H₄³⁺ as a kite: a lower bound from the local energy, built term by term

An electron moves around these fixed nuclei, with positions (x, y, z) in bohr:
  1: charge 1 at (4.2, 0, 0)
  2: charge 1 at (−3, 0, 0)
  3: charge 1 at (−0.6, 2.4, 0)
  4: charge 1 at (−0.6, −2.4, 0)
E is the ground-state energy. In atomic units, without the constant repulsion between the nuclei, H = −∇²/2 + V, where V is the sum over the nuclei of −(charge)/(distance from the nucleus). Write Δ for ∇².
A variational calculation with many Gaussians gives E ≈ −1.3173 (computed). The task is to prove a lower bound without a basis set.

Terms that are alike share a coefficient, and are written as sums:
  Σ is over all the nuclei
  Σ_A is over nucleus 1
  Σ_B is over nucleus 2
  Σ_C is over nuclei 3 and 4
  Σ_K is over the pairs (2, 3) and (2, 4), 3.4 apart
  Σ_L is over the pair (3, 4), 4.8 apart
  Σ_M is over the pairs (1, 3) and (1, 4), 5.4 apart
  Σ_N is over the pair (1, 2), 7.2 apart
  Σ_T is over the triple (2, 3, 4)
Inside a sum, a, b and d are the electron's distances from the first, second and third nucleus. So |∇a| = 1 and Δa = 2/a, and c = ∇a·∇b is the cosine of the angle between the directions to the two nuclei. Also r² = x² + y² + z².

The local energy of φ = exp(−S) is
  W = Hφ/φ = V + ΔS/2 − |∇S|²/2.
For any state ψ, integration by parts gives ⟨ψ|H − W|ψ⟩ = ∫|∇ψ − ψ∇φ/φ|²/2 ≥ 0, so E ≥ inf W (Barta's inequality). Here S must be finite inside the region. It may have cusps, but no kink across a surface, which would add a delta function to W. W is concave in the coefficients of S, so optimizing them is a convex problem with one constraint for each configuration, and only a few constraints are active. Adding a multiple of f to S changes W at the rate Δf/2 − ∇S·∇f. It can raise the best bound by at most its coefficient times the sum of these rates, weighted by the active constraints' Lagrange multipliers. Limits are for ε → 0⁺. Where W diverges, the constraint is that its leading coefficient is not negative, and the rates are those of that coefficient. The rates use the printed coefficients. Multipliers and optimized values are only computed. The multipliers add up to 1, apart from those where W diverges, and negligible ones are left out. “Proved” means that W ≥ the bound was verified for all configurations by interval arithmetic on boxes, with 1/r as a coordinate far away, and with each pole bounded through its coefficient. Proved bounds are rounded down, and the gaps and their percentages come from the bounds and E as printed.

Start with S = α Σ_A(a) + β Σ_B(a) + γ Σ_C(a), a product of orbitals on all the nuclei. W's poles at the nuclei must not be negative, so α ≥ 1, β ≥ 1 and γ ≥ 1. But far away all the ∇a are parallel, so |∇S|² tends to at least 16, and the best bound is only −8. S needs each cusp only near its own nucleus.

Each new term comes from a scan of simple ones, with additive constants sized from the variational calculation. Every candidate in turn is added, with all the coefficients roughly optimized, and one is picked by how close its bound comes to the computed E, with a penalty for a long formula. The other candidates shown are sampled afterwards, favouring those that gain, but leaving out any that beat it or nearly tie. Pairs of the candidates shown are tried too, though some may be skipped. A pair is kept only if it looks clearly better than those tried that include the term picked and have no tiny coefficient. The search also tries dropping a term that it added earlier. These tries are reported only when they are adopted.

Round 1. About 250 candidates are tried for a term δf, including these:
  f = z²/√(2 + r²), Δf = −7z²/((2 + r²)√(2 + r²)) + 3r²z²/((2 + r²)²√(2 + r²)) + 2/√(2 + r²).
  f = ln(Σ(exp(−0.8a))), for which, with m for the sum, ∇m = Σ((−0.8 exp(−0.8a))∇a), Δm = Σ((0.64 − 1.6/a) exp(−0.8a)) and Δf = Δm/m − |∇m|²/m².
  f = Σ_M(1/(5 + ab)), Δf = Σ_M(−2a/(b(5 + ab)²) − 2b/(a(5 + ab)²) − 2c/(5 + ab)² + 2a²/(5 + ab)³ + 2b²/(5 + ab)³ + 4abc/(5 + ab)³).
  f = Σ_N((a − b)⁴), Δf = Σ_N(8(a − b)³/a − 8(a − b)³/b + 24(1 − c)(a − b)²).
  f = Σ_N(ln(a² + b²)), Δf = Σ_N(12/(a² + b²) − 4a²/(a² + b²)² − 4b²/(a² + b²)² − 8abc/(a² + b²)²).
  f = ln(Σ_A(exp(−2a)) + 0.5 Σ_B(exp(−2a)) + Σ_C(exp(−2a))).
With all the coefficients optimized again:
  f | best δ | bound
  z²/√(2 + r²) | no gain (meaning under about 1% of what is left to gain)
  ln(Σ(exp(−0.8a))) | −1.3 | −1.37
  Σ_M(1/(5 + ab)) | −14 | −2.82
  Σ_N((a − b)⁴) | −0.00099 | −2.09
  Σ_N(ln(a² + b²)) | no gain
  ln(Σ_A(exp(−2a)) + 0.5 Σ_B(exp(−2a)) + Σ_C(exp(−2a))) | −0.43 | −1.72
Keep ln(Σ(exp(−0.8a))), so that S = α Σ_A(a) + β Σ_B(a) + γ Σ_C(a) + δ ln(Σ(exp(−0.8a))).
With δ = −1.3, γ = 0.08, β = 0.12 and α = 0.02, E ≥ −1.38 is proved, which leaves a gap of 0.063 to the computed E.
At the optimum, the active constraints are:
  (1) (−1.25, 0, 0.94), 2.0 from nucleus 2: multiplier 0.68
  (2) (−3.57, 0, 0), 0.57 from nucleus 2: multiplier 0.22
  (3) (−0.43, 2.88, 0), 0.51 from nucleus 3: multiplier 0.1

Round 2. About 240 candidates are tried for a term ηf, including these:
  f = Σ_L(ln(5 + (a − b)²)), Δf = Σ_L(4(a − b)/(a(5 + (a − b)²)) − 4(a − b)/(b(5 + (a − b)²)) + 4(1 − c)/(5 + (a − b)²) + 8(a − b)²(c − 1)/(5 + (a − b)²)²).
  f = 1/Σ(a), for which, with m for the sum, ∇m = Σ((1)∇a), Δm = Σ(2/a) and Δf = 2|∇m|²/m³ − Δm/m².
  f = Σ_L((a − b)²), Δf = Σ_L(12 − 4a/b − 4b/a − 4c).
  f = ln(Σ_A(exp(−2a)) + 0.5 Σ_B(exp(−2a)) + Σ_C(exp(−2a))).
  f = ln(Σ_A(exp(−a)) + Σ_B(exp(−a)) + 1.5 Σ_C(exp(−a))).
  f = ln(Σ_A(exp(−0.5a)) + 2 Σ_B(exp(−0.5a)) + Σ_C(exp(−0.5a))).
  f = z²/√(0.5 + r²), Δf = −7z²/((0.5 + r²)√(0.5 + r²)) + 3r²z²/((0.5 + r²)²√(0.5 + r²)) + 2/√(0.5 + r²).
With all the coefficients optimized again:
  f | rates at (1), (2), (3) | weighted sum | best η | bound
  Σ_L(ln(5 + (a − b)²)) | 0.65, 0.32, −0.59 | 0.45 | 0.049 | −1.360
  1/Σ(a) | −0.00438, 0.0114, 0.00914 | 0.00044 | no gain
  Σ_L((a − b)²) | 3.3, 1.6, −16 | 1.0 | 0.0065 | −1.373
  ln(Σ_A(exp(−2a)) + 0.5 Σ_B(exp(−2a)) + Σ_C(exp(−2a))) | 1.2, −0.94, −1.3 | 0.48 | 0.039 | −1.367
  ln(Σ_A(exp(−a)) + Σ_B(exp(−a)) + 1.5 Σ_C(exp(−a))) | 0.25, −0.33, −0.61 | 0.036 | 0.61 | −1.355
  ln(Σ_A(exp(−0.5a)) + 2 Σ_B(exp(−0.5a)) + Σ_C(exp(−0.5a))) | 0.032, −0.12, −0.055 | −0.010 | −1.9 | −1.360
  z²/√(0.5 + r²) | −0.37, 0.27, 0.33 | −0.16 | no gain
Keep ln(Σ_A(exp(−a)) + Σ_B(exp(−a)) + 1.5 Σ_C(exp(−a))), so that S = α Σ_A(a) + β Σ_B(a) + γ Σ_C(a) + δ ln(Σ(exp(−0.8a))) + η ln(Σ_A(exp(−a)) + Σ_B(exp(−a)) + 1.5 Σ_C(exp(−a))).
With η = 0.6, δ = −2.13, γ = 0.06, β = 0.077 and α = 0.016, E ≥ −1.357 is proved, which leaves a gap of 0.040.
At the optimum, the active constraints are:
  (1) (−0.7, 0.9, 0.9), 1.8 from nucleus 3: multiplier 0.57
  (2) (−3.62, 0, 0), 0.62 from nucleus 2: multiplier 0.22
  (3) (−1.2, 0, 0.8), 2.0 from nucleus 2: multiplier 0.11
  (4) (−0.5, 2.9, 0), 0.51 from nucleus 3: multiplier 0.1

Round 3. About 240 candidates are tried for a term ζf, including these:
  f = Σ_L(ln(5 + ab)), Δf = Σ_L(2a/(b(5 + ab)) + 2b/(a(5 + ab)) + 2c/(5 + ab) − a²/(5 + ab)² − b²/(5 + ab)² − 2abc/(5 + ab)²).
  f = Σ_T(abd/(a + b + d)²).
  f = Σ_N(ab/(a + b)), Δf = Σ_N(2a/(b(a + b)) + 2b/(a(a + b)) + 2c/(a + b) − 2a(2 + c)/(a + b)² − 2b(2 + c)/(a + b)² + 4ab(1 + c)/(a + b)³).
  f = x²y²/(5 + r²)², Δf = 2x²/(5 + r²)² + 2y²/(5 + r²)² − 44x²y²/(5 + r²)³ + 24r²x²y²/(5 + r²)⁴.
  f = ln(Σ(a)), for which, with m for the sum, ∇m = Σ((1)∇a), Δm = Σ(2/a) and Δf = Δm/m − |∇m|²/m².
One more from the sample is left out, because its weighted sum of rates is unreliable.
With all the coefficients optimized again:
  f | rates at (1), (2), (3), (4) | weighted sum | best ζ | bound
  Σ_L(ln(5 + ab)) | 0.021, −0.32, 0.069, 0.25 | −0.026 | −0.066 | −1.354
  Σ_T(abd/(a + b + d)²) | −0.031, 0.023, −0.040, 0.10 | −0.0070 | −0.22 | −1.354
  Σ_N(ab/(a + b)) | −0.063, 0.21, −0.088, −0.40 | −0.039 | −0.33 | −1.344
  x²y²/(5 + r²)² | 0.014, 0.040, 0.029, 0.049 | 0.025 | 0.33 | −1.349
  ln(Σ(a)) | 0.0628, −0.162, 0.0828, −0.119 | −0.0026 | no gain
Keep Σ_N(ab/(a + b)), so that S = α Σ_A(a) + β Σ_B(a) + γ Σ_C(a) + δ ln(Σ(exp(−0.8a))) + η ln(Σ_A(exp(−a)) + Σ_B(exp(−a)) + 1.5 Σ_C(exp(−a))) + ζ Σ_N(ab/(a + b)).
With ζ = −0.33, η = 0.6, δ = −2.264, γ = −0.05, β = 0.287 and α = 0.165, E ≥ −1.345 is proved, which leaves a gap of 0.028.
At the optimum, the active constraints are:
  (1) (−1.1, 1, 1.1), 1.8 from nucleus 3: multiplier 0.74
  (2) (−0.83, 3.01, 0), 0.65 from nucleus 3: multiplier 0.13
  (3) (−3.58, 0, 0), 0.58 from nucleus 2: multiplier 0.09
  (4) (−1.8, 2.5, 0), 1.2 from nucleus 3: multiplier 0.04
  (5) (4.2 + ε, 0, 0), on nucleus 1: εW → α − 0.776δ − 0.985η + ζ − 1 (to three digits), multiplier 0.076

Round 4. About 230 candidates are tried for a term κf, including these:
  f = ln(Σ(exp(−1.2a))), for which, with m for the sum, ∇m = Σ((−1.2 exp(−1.2a))∇a), Δm = Σ((1.44 − 2.4/a) exp(−1.2a)) and Δf = Δm/m − |∇m|²/m².
  f = Σ_N(ln(a + b)), Δf = Σ_N(2/(a(a + b)) + 2/(b(a + b)) − 2(1 + c)/(a + b)²).
  f = ln(0.7 Σ_A(exp(−0.5a)) + Σ_B(exp(−0.5a)) + Σ_C(exp(−0.5a))).
  f = ln(Σ_A(exp(−a)) + Σ_B(exp(−a)) + 0.5 Σ_C(exp(−a))).
  f = Σ_K(ln(5 + (a − b)²)), Δf = Σ_K(4(a − b)/(a(5 + (a − b)²)) − 4(a − b)/(b(5 + (a − b)²)) + 4(1 − c)/(5 + (a − b)²) + 8(a − b)²(c − 1)/(5 + (a − b)²)²).
  f = ln(Σ_A(exp(−0.8a)) + Σ_B(exp(−0.8a)) + 2 Σ_C(exp(−0.8a))).
With all the coefficients optimized again:
  f | rates at (1), (2), (3), (4), (5) | weighted sum | best κ | bound
  ln(Σ(exp(−1.2a))) | 0.30, −0.31, −0.49, 0.14, −1.2 | 0.052 | 0.12 | −1.3398
  Σ_N(ln(a + b)) | 0.019, −0.14, −0.11, −0.066, 0.14 | −0.0060 | −0.15 | −1.3438
  ln(0.7 Σ_A(exp(−0.5a)) + Σ_B(exp(−0.5a)) + Σ_C(exp(−0.5a))) | 0.035, −0.0017, −0.041, 0.055, −0.41 | −0.0070 | −1.1 | −1.3361
  ln(Σ_A(exp(−a)) + Σ_B(exp(−a)) + 0.5 Σ_C(exp(−a))) | 0.24, −0.17, −0.41, 0.19, −0.99 | 0.051 | 0.19 | −1.3381
  Σ_K(ln(5 + (a − b)²)) | 0.51, −0.58, −1.0, −0.12, 0 | 0.21 | 0.051 | −1.3370
  ln(Σ_A(exp(−0.8a)) + Σ_B(exp(−0.8a)) + 2 Σ_C(exp(−0.8a))) | 0.096, −0.17, −0.12, 0.060, −0.76 | −0.017 | −0.34 | −1.3400
Keep ln(0.7 Σ_A(exp(−0.5a)) + Σ_B(exp(−0.5a)) + Σ_C(exp(−0.5a))), so that S = α Σ_A(a) + β Σ_B(a) + γ Σ_C(a) + δ ln(Σ(exp(−0.8a))) + η ln(Σ_A(exp(−a)) + Σ_B(exp(−a)) + 1.5 Σ_C(exp(−a))) + ζ Σ_N(ab/(a + b)) + κ ln(0.7 Σ_A(exp(−0.5a)) + Σ_B(exp(−0.5a)) + Σ_C(exp(−0.5a))).
With κ = −1, ζ = −0.43, η = 0.5, δ = −1.71, γ = −0.125, β = 0.32 and α = 0.1904, E ≥ −1.3369 is proved, which leaves a gap of 0.020.
At the optimum, the active constraints are:
  (1) (−2.57, 0, 1.3), 1.4 from nucleus 2: multiplier 0.57
  (2) (−0.9, 1.28, 0.93), 1.5 from nucleus 3: multiplier 0.3
  (3) (−1.05, 2.8, 0), 0.60 from nucleus 3: multiplier 0.13
  (4) (ε − 3, 0, 0), on nucleus 2: εW → β − 0.705δ − 0.908η + ζ − 0.361κ − 1 (to three digits), multiplier 0.082
  (5) (4.2 + ε, 0, 0), on nucleus 1: εW → α − 0.776δ − 0.985η + ζ − 0.405κ − 1 (to three digits), multiplier 0.081

Round 5. About 210 candidates are tried for a term νf, including these:
  f = Σ_N(ln(0.5 + ab)), Δf = Σ_N(2a/(b(0.5 + ab)) + 2b/(a(0.5 + ab)) + 2c/(0.5 + ab) − a²/(0.5 + ab)² − b²/(0.5 + ab)² − 2abc/(0.5 + ab)²).
  f = Σ_M(ln(a² + b²)), Δf = Σ_M(12/(a² + b²) − 4a²/(a² + b²)² − 4b²/(a² + b²)² − 8abc/(a² + b²)²).
  f = Σ_A(1/(5 + a²)), Δf = Σ_A(8a²/(5 + a²)³ − 6/(5 + a²)²).
  f = √(5 + r²), Δf = 3/√(5 + r²) − r²/((5 + r²)√(5 + r²)).
  f = Σ_N(a/(5 + b)), Δf = Σ_N(2/(a(5 + b)) − 2a/(b(5 + b)²) − 2c/(5 + b)² + 2a/(5 + b)³).
  f = Σ_L(ln(5 + (a − b)²)).
  f = √(0.5 + r²), Δf = 3/√(0.5 + r²) − r²/((0.5 + r²)√(0.5 + r²)).
With all the coefficients optimized again:
  f | rates at (1), (2), (3), (4), (5) | weighted sum | best ν | bound
  Σ_N(ln(0.5 + ab)) | −0.39, −0.0013, −0.22, 14, 14 | 2.0 | 0.0087 | −1.3316
  Σ_M(ln(a² + b²)) | −0.090, 0.16, −0.59, 0, 0 | −0.08 | −0.053 | −1.3341
  Σ_A(1/(5 + a²)) | 0.0013, 0.00020, 0.0077, 0, 0 | 0.0018 | 2.6 | −1.3331
  √(5 + r²) | −0.0458, 0.330, −0.566, 0, 0 | −0.00069 | no gain
  Σ_N(a/(5 + b)) | 0.052, 0.037, −0.082, −0.29, 0.082 | 0.013 | 0.11 | −1.3353
  Σ_L(ln(5 + (a − b)²)) | 0.41, −0.020, −0.48, 0, 0 | 0.17 | 0.019 | −1.3334
  √(0.5 + r²) | −0.11, 0.37, −0.74, 0, 0 | −0.048 | no gain
Keep Σ_N(ln(0.5 + ab)), so that S = α Σ_A(a) + β Σ_B(a) + γ Σ_C(a) + δ ln(Σ(exp(−0.8a))) + η ln(Σ_A(exp(−a)) + Σ_B(exp(−a)) + 1.5 Σ_C(exp(−a))) + ζ Σ_N(ab/(a + b)) + κ ln(0.7 Σ_A(exp(−0.5a)) + Σ_B(exp(−0.5a)) + Σ_C(exp(−0.5a))) + ν Σ_N(ln(0.5 + ab)).
With ν = 0.009, κ = −1.3, ζ = −0.64, η = 0.44, δ = −1.564, γ = −0.2, β = 0.441 and α = 0.262, E ≥ −1.3319 is proved, which leaves a gap of 0.015.
At the optimum, the active constraints with the largest multipliers are:
  (1) (−2.3, 0, 1.45), 1.6 from nucleus 2: multiplier 0.4265
  (2) (−1.1, 1.1, 0), 1.4 from nucleus 3: multiplier 0.15
  (3) (−1.23, 2.54, 0), 0.65 from nucleus 3: multiplier 0.15
  (4) (−2.98, 0.56, 0), 0.56 from nucleus 2: multiplier 0.14

Round 6. About 210 candidates are tried for a term τf, including these:
  f = ln(2 Σ_A(exp(−0.8a)) + Σ_B(exp(−0.8a)) + Σ_C(exp(−0.8a))).
  f = Σ_N((a − b)²/(a + b)²), Δf = Σ_N(4(a − b)/(a(a + b)²) − 4(a − b)/(b(a + b)²) + 4(1 − c)/(a + b)² − 4(a − b)²/(a(a + b)³) − 4(a − b)²/(b(a + b)³) + 12(1 + c)(a − b)²/(a + b)⁴).
  f = Σ_L((a − b)²/(a + b)²), Δf = Σ_L(4(a − b)/(a(a + b)²) − 4(a − b)/(b(a + b)²) + 4(1 − c)/(a + b)² − 4(a − b)²/(a(a + b)³) − 4(a − b)²/(b(a + b)³) + 12(1 + c)(a − b)²/(a + b)⁴).
  f = Σ_N(ln(5 + (a − b)²)), Δf = Σ_N(4(a − b)/(a(5 + (a − b)²)) − 4(a − b)/(b(5 + (a − b)²)) + 4(1 − c)/(5 + (a − b)²) + 8(a − b)²(c − 1)/(5 + (a − b)²)²).
  f = Σ_N(ln(a + b)).
With all the coefficients optimized again:
  f | best τ | bound
  ln(2 Σ_A(exp(−0.8a)) + Σ_B(exp(−0.8a)) + Σ_C(exp(−0.8a))) | 0.94 | −1.3290
  Σ_N((a − b)²/(a + b)²) | no gain
  Σ_L((a − b)²/(a + b)²) | no gain
  Σ_N(ln(5 + (a − b)²)) | −0.028 | −1.3308
  Σ_N(ln(a + b)) | −0.078 | −1.3312
Keep ln(2 Σ_A(exp(−0.8a)) + Σ_B(exp(−0.8a)) + Σ_C(exp(−0.8a))), so that S = α Σ_A(a) + β Σ_B(a) + γ Σ_C(a) + δ ln(Σ(exp(−0.8a))) + η ln(Σ_A(exp(−a)) + Σ_B(exp(−a)) + 1.5 Σ_C(exp(−a))) + ζ Σ_N(ab/(a + b)) + κ ln(0.7 Σ_A(exp(−0.5a)) + Σ_B(exp(−0.5a)) + Σ_C(exp(−0.5a))) + ν Σ_N(ln(0.5 + ab)) + τ ln(2 Σ_A(exp(−0.8a)) + Σ_B(exp(−0.8a)) + Σ_C(exp(−0.8a))).
With τ = 0.9, ν = 0.007, κ = −1.2, ζ = −0.56, η = 0.48, δ = −2.525, γ = −0.175, β = 0.397 and α = 0.238, E ≥ −1.3296 is proved, which leaves a gap of 0.012.

In all, S = 0.238 Σ_A(a) + 0.397 Σ_B(a) − 0.175 Σ_C(a) − 2.525 ln(Σ(exp(−0.8a))) + 0.48 ln(Σ_A(exp(−a)) + Σ_B(exp(−a)) + 1.5 Σ_C(exp(−a))) − 0.56 Σ_N(ab/(a + b)) − 1.2 ln(0.7 Σ_A(exp(−0.5a)) + Σ_B(exp(−0.5a)) + Σ_C(exp(−0.5a))) + 0.007 Σ_N(ln(0.5 + ab)) + 0.9 ln(2 Σ_A(exp(−0.8a)) + Σ_B(exp(−0.8a)) + Σ_C(exp(−0.8a)))
gives E ≥ −1.3296. The gap is 0.93% of the binding energy, −E.